Two-electron density-matrix bounds for FNCO with C–N at 1.7 Å, (10e, 8o)

The model geometry is planar Cs, with these bond lengths in Å: C–O 1.15; C–N 1.20; N–F 1.35. Angles: O–C–N 163°, F–N–C 132°. Dihedral: O–C–N–F 180°. From there C–N is set to 1.7 Å, the pieces moving rigidly. H is the Coulomb Hamiltonian of 10 electrons in the 8 natural orbitals of a ¹A′ CASSCF/def2-SVP solution, with 10 inner orbitals (9 a′, 1 a″) kept full. This finite model is defined by its integrals in double precision, and its lower bounds say nothing about the continuum.

Orbitals (Cs labels; main atomic weights):
1 (a′): σ(C–N); N 2s 63%, N 2p 18%
2 (a″): π(C–O); O 2p 66%, C 2p 31%
3 (a′): in-plane π(C–O); O 2p 69%, C 2p 30%
4 (a″): mixed π; N 2p 80%, O 2p 11%
5 (a′): σ(C–N); N 2p 38%, C 2s 32%
6 (a″): π*(C–O, C–N); C 2p 61%, O 2p 22%
7 (a′): in-plane π*(C–O, C–N, N–F); N 2p 43%, C 2p 28%
8 (a′): σ*(C–N); C 2p 46%, O 2p 18%, N 2p 15%

The determinant Φ with occupations |22222000⟩ lies at −266.1410 hartree. E is H's lowest singlet eigenvalue, in millihartree (mEh) from there, and −E will be called the correlation energy. How closely does each positivity condition bound E, and what does it forbid?

Energy bounds are rounded outwards (lower ones down, upper ones up). The gaps and percentages that follow come from the printed numbers, and are rounded down where marked ≥.

⟨H⟩ is linear in the one- and two-electron density matrices (the moments), so its minimum under conditions that every state obeys is a lower bound, here certified in interval arithmetic. The minimizing moments are called the optimum. With annihilators a, occupations n = a†a and their total N, ⟨B†B⟩ ≥ 0 for any linear combination B of monomials aa (D), a†a† (Q) or a†a (G). For aaa (T1) or a†aa (T2), the three-electron terms cancel in ⟨B†B + BB†⟩ ≥ 0. The moments are spin-invariant, and obey the sum rules ⟨X(N − 10)⟩ = ⟨XS_z⟩ = 0 for X = 1 or a†a. So the 10 electrons form 15 singlet and 30 triplet pairs, and the 6 holes 6 and 9. The 583 distinct moments fill blocks of these sizes.
operators | A′ | A″
D, Q, spin 0 | 21 | 15
D, Q, spin 1 | 13 | 15
G, spin 0 | 34 | 30
G, spin 1 | 34 | 30
T1, spin 1/2 | 85 | 83
T1, spin 3/2 | 25 | 31
T2, spin 1/2 | 260 | 252
T2, spin 3/2 | 110 | 114

H couples Φ by V = 170 mEh to a function with occupations |22211110⟩ that lies Δ = 913 above it, so those two alone reach about Δ/2 − √(V² + Δ²/4) = −31. Full CI (606 ¹A′ functions) gives a state Ψ with the leading weights |22222000⟩ 0.881, |22211110⟩ 0.024, |22220020⟩ 0.016, |21122101⟩ 0.0096, |22202200⟩ 0.0082, |22022011⟩ 0.0064 and occupations 1.990, 1.963, 1.943, 1.937, 1.914, 0.099, 0.099, 0.055. Ψ proves E ≤ −148.60 and is numerically exact, so a lower bound's gap to that is its own slack. Among cheaper upper bounds, CISD (73 functions) gives −131.5, CISDT (239 functions) gives −140.5 and CISDTQ (464 functions) gives −148.07.

In the ladder, Pauli caps each spin orbital at one electron. An eigenvalue is the least value of a condition's mean square over B with coefficients of norm 1, and the last column has those below −10⁻⁵ of the next two conditions, at each optimum.
conditions | E ≥ | gap | gap over −E | seconds | eigenvalues
D | −9637 | 9488.4 | 6385% | 0.2 | Q −4.0, G −20
D+Pauli | −7565 | 7416.4 | 4991% | 0.2 | Q −1.0, G −7.1
DQ | −800 | 651.4 | 438% | 0.2 | G −1.5, T1 −0.45
DG | −206.9 | 58.3 | 39% | 0.2 | Q −0.10, T1 −0.073
DQG | −170.4 | 21.8 | 15% | 0.3 | T1 −0.017, T2 −0.026
DQG+T1 | −161.67 | 13.07 | 8.8% | 0.7 | T2 −0.013
DQG+T2 | −150.61 | 2.01 | 1.4% | 4.8 | T1 −0.00006
DQG+T1+T2 | −150.61 | 2.01 | 1.4% | 5.2 | –

D alone lets orbital 1 [σ(C–N)] hold 4.45 electrons, and Pauli closes 22% of the D gap.

The D+Pauli optimum violates Q, for example on orbital 1 [σ(C–N)]. For B = a†₁↑a†₁↓, B†B = (1−n₁↑)(1−n₁↓) = 1 − n₁↑ − n₁↓ + n₁↑n₁↓ has the mean 0.002 in Ψ, but −0.841 in that optimum. In all, Q closes 91% of the D+Pauli gap. Imposing this inequality alone gives E ≥ −7398, or 2.5% of the gain from Q.

The DQ optimum violates G, for example on orbitals 2 [π(C–O)] and 7 [in-plane π*(C–O, C–N, N–F)]. For B = a†₂↑a₇↓, B†B = (1−n₂↑)n₇↓ = n₇↓ − n₂↑n₇↓ has the mean 0.004 in Ψ, but −0.161 in that optimum. In all, G closes 97% of the DQ gap. Imposing this inequality alone gives E ≥ −798, or 0.3% of the gain from G. All of G on these 2 orbitals gives E ≥ −798, or 0.3% of that gain.

The DG optimum violates Q, for example on orbitals 5 [σ(C–N)] and 7 [in-plane π*(C–O, C–N, N–F)]. Take B₁ = a†₇↑a†₇↓ and B₂ = a†₅↑a†₅↓.
rounded mean of | Ψ | DG
B₁†B₁ = (1−n₇↑)(1−n₇↓) = 1 − n₇↑ − n₇↓ + n₇↑n₇↓ | 0.927 | 0.910
B₂†B₂ = (1−n₅↑)(1−n₅↓) = 1 − n₅↑ − n₅↓ + n₅↑n₅↓ | 0.023 | 0.020
B₁†B₂ = a₇↓a₇↑a†₅↑a†₅↓ = a†₅↑a†₅↓a₇↓a₇↑ | −0.125 | −0.185
In the last column the cross term's size exceeds the Cauchy–Schwarz limit √(0.910×0.020) = 0.135. For B = B₁ + 4B₂, ⟨B†B⟩ = 0.910 + 16×0.020 − 8×0.185 = −0.250, against 0.295 in Ψ. In all, Q closes 63% of the DG gap. Imposing this 2×2 block alone gives E ≥ −206.4, or 1.4% of the gain from Q. All of Q on these 2 orbitals gives E ≥ −206.3, or 1.6% of that gain.

The DQG optimum violates T1, for example on orbitals 2 [π(C–O)], 4 [mixed π] and 6 [π*(C–O, C–N)]. For B = a₆↑a₄↑a₂↑ (braces are anticommutators), {B†, B} = n₂↑n₄↑n₆↑ + (1−n₂↑)(1−n₄↑)(1−n₆↑) = 1 − n₂↑ − n₄↑ − n₆↑ + n₂↑n₄↑ + n₂↑n₆↑ + n₄↑n₆↑ has the mean 0.004 in Ψ, but −0.004 in that optimum. In all, T1 closes 40% of the DQG gap. Imposing this inequality alone gains next to nothing. All of T1 on these 3 orbitals gives E ≥ −170.2, or 2.3% of the gain from T1.

The DQG optimum violates T2, for example on orbitals 2 [π(C–O)], 4 [mixed π], 5 [σ(C–N)], 6 [π*(C–O, C–N)], 7 [in-plane π*(C–O, C–N, N–F)] and 8 [σ*(C–N)]. Take B₁ = a†₅↓a₄↑a₂↑, B₂ = a†₈↓a₆↑a₂↑ and B₃ = a†₇↓a₆↑a₂↑.
rounded mean of | Ψ | DQG
{B₁†, B₁} = n₂↑n₄↑(1−n₅↓) + (1−n₂↑)(1−n₄↑)n₅↓ = n₅↓ + n₂↑n₄↑ − n₂↑n₅↓ − n₄↑n₅↓ | 0.0286 | 0.0310
{B₂†, B₂} = n₂↑n₆↑(1−n₈↓) + (1−n₂↑)(1−n₆↑)n₈↓ | 0.0282 | 0.0224
{B₃†, B₃} = n₂↑n₆↑(1−n₇↓) + (1−n₂↑)(1−n₆↑)n₇↓ | 0.0205 | 0.0112
{B₁†, B₂} = [n₂↑ + (1−n₂↑)]a†₄↑a†₈↓a₆↑a₅↓ = a†₄↑a†₈↓a₆↑a₅↓ | 0.0035 | 0.0056
{B₁†, B₃} = [n₂↑ + (1−n₂↑)]a†₄↑a†₇↓a₆↑a₅↓ = a†₄↑a†₇↓a₆↑a₅↓ | −0.0151 | −0.0182
{B₂†, B₃} = −[n₂↑n₆↑ − (1−n₂↑)(1−n₆↑)]a†₇↓a₈↓ = (1 − n₂↑ − n₆↑)a†₇↓a₈↓ | 0.0036 | 0.0100
For B = B₁ − B₂ + 2B₃, the last column gives ⟨B†B + BB†⟩ = 0.0310 + 0.0224 + 4×0.0112 − 2×0.0056 − 4×0.0182 − 4×0.0100 = −0.0258, against 0.0570 in Ψ. In all, T2 closes 91% of the DQG gap. Imposing this 3×3 block alone gains next to nothing. All of T2 on these 6 orbitals gives E ≥ −165.36, or 25% of the gain from T2.

The DQG+T1 optimum violates T2, for example on orbitals 2 [π(C–O)], 4 [mixed π], 5 [σ(C–N)] and 6 [π*(C–O, C–N)]. Take B₁ = a†₅↓a₅↑a₄↑, B₂ = a†₂↓a₄↑a₂↑ and B₃ = a†₆↓a₆↑a₄↑.
rounded mean of | Ψ | DQG+T1
{B₁†, B₁} = n₄↑n₅↑(1−n₅↓) + (1−n₄↑)(1−n₅↑)n₅↓ = n₅↓ + n₄↑n₅↑ − n₄↑n₅↓ − n₅↑n₅↓ | 0.0156 | 0.0130
{B₂†, B₂} = n₂↑(1−n₂↓)n₄↑ + (1−n₂↑)n₂↓(1−n₄↑) | 0.0104 | 0.0106
{B₃†, B₃} = n₄↑n₆↑(1−n₆↓) + (1−n₄↑)(1−n₆↑)n₆↓ | 0.0122 | 0.0057
{B₁†, B₂} = −[n₄↑ + (1−n₄↑)]a†₂↓a†₅↑a₅↓a₂↑ = −a†₂↓a†₅↑a₅↓a₂↑ | 0.0015 | 0.0021
{B₁†, B₃} = [n₄↑ + (1−n₄↑)]a†₅↑a†₆↓a₆↑a₅↓ = a†₅↑a†₆↓a₆↑a₅↓ | 0.0041 | 0.0070
{B₂†, B₃} = −[n₄↑ + (1−n₄↑)]a†₂↑a†₆↓a₆↑a₂↓ = −a†₂↑a†₆↓a₆↑a₂↓ | 0.0086 | 0.0071
For B = B₁ + B₂ − 2B₃, the last column gives ⟨B†B + BB†⟩ = 0.0130 + 0.0106 + 4×0.0057 + 2×0.0021 − 4×0.0070 − 4×0.0071 = −0.0058, against 0.0270 in Ψ. In all, T2 closes 85% of the DQG+T1 gap. Imposing this 3×3 block alone gives E ≥ −161.65, or 0.2% of the gain from T2. All of T2 on these 4 orbitals gives E ≥ −161.52, or 1.4% of that gain.

The optima's moments, here and above, are uncertified. In this selection, n with no arrow counts both spins, and S is an orbital's spin.
rounded mean of | Ψ | DQG+T1+T2 | DQG+T1 | DQG | DQ
n₁ | 1.990 | 1.990 | 1.984 | 1.986 | 1.568
n₂ | 1.963 | 1.961 | 1.953 | 1.949 | 1.490
n₃ | 1.943 | 1.941 | 1.934 | 1.930 | 1.683
n₄ | 1.937 | 1.932 | 1.919 | 1.907 | 1.240
n₅ | 1.914 | 1.910 | 1.904 | 1.897 | 1.499
n₆ | 0.099 | 0.104 | 0.110 | 0.112 | 0.799
n₇ | 0.099 | 0.103 | 0.128 | 0.138 | 0.911
n₈ | 0.055 | 0.059 | 0.068 | 0.080 | 0.811
a†₇↑a†₇↓a₅↓a₅↑ | −0.125 | −0.127 | −0.143 | −0.144 | −0.149
a†₆↑a†₆↓a₄↓a₄↑ | −0.090 | −0.092 | −0.101 | −0.112 | −0.201
a†₆↑a†₆↓a₂↓a₂↑ | −0.077 | −0.079 | −0.095 | −0.102 | −0.049
S₄·S₆ | −0.023 | −0.025 | −0.025 | −0.030 | −0.003
S₅·S₇ | −0.019 | −0.019 | −0.019 | −0.020 | 0.017

So −150.61 ≤ E ≤ −148.60. CISD provably holds at least 131.5/170.4 ≥ 77.1% of the correlation energy by DQG, and 131.5/150.61 ≥ 87.3% by DQG+T1+T2.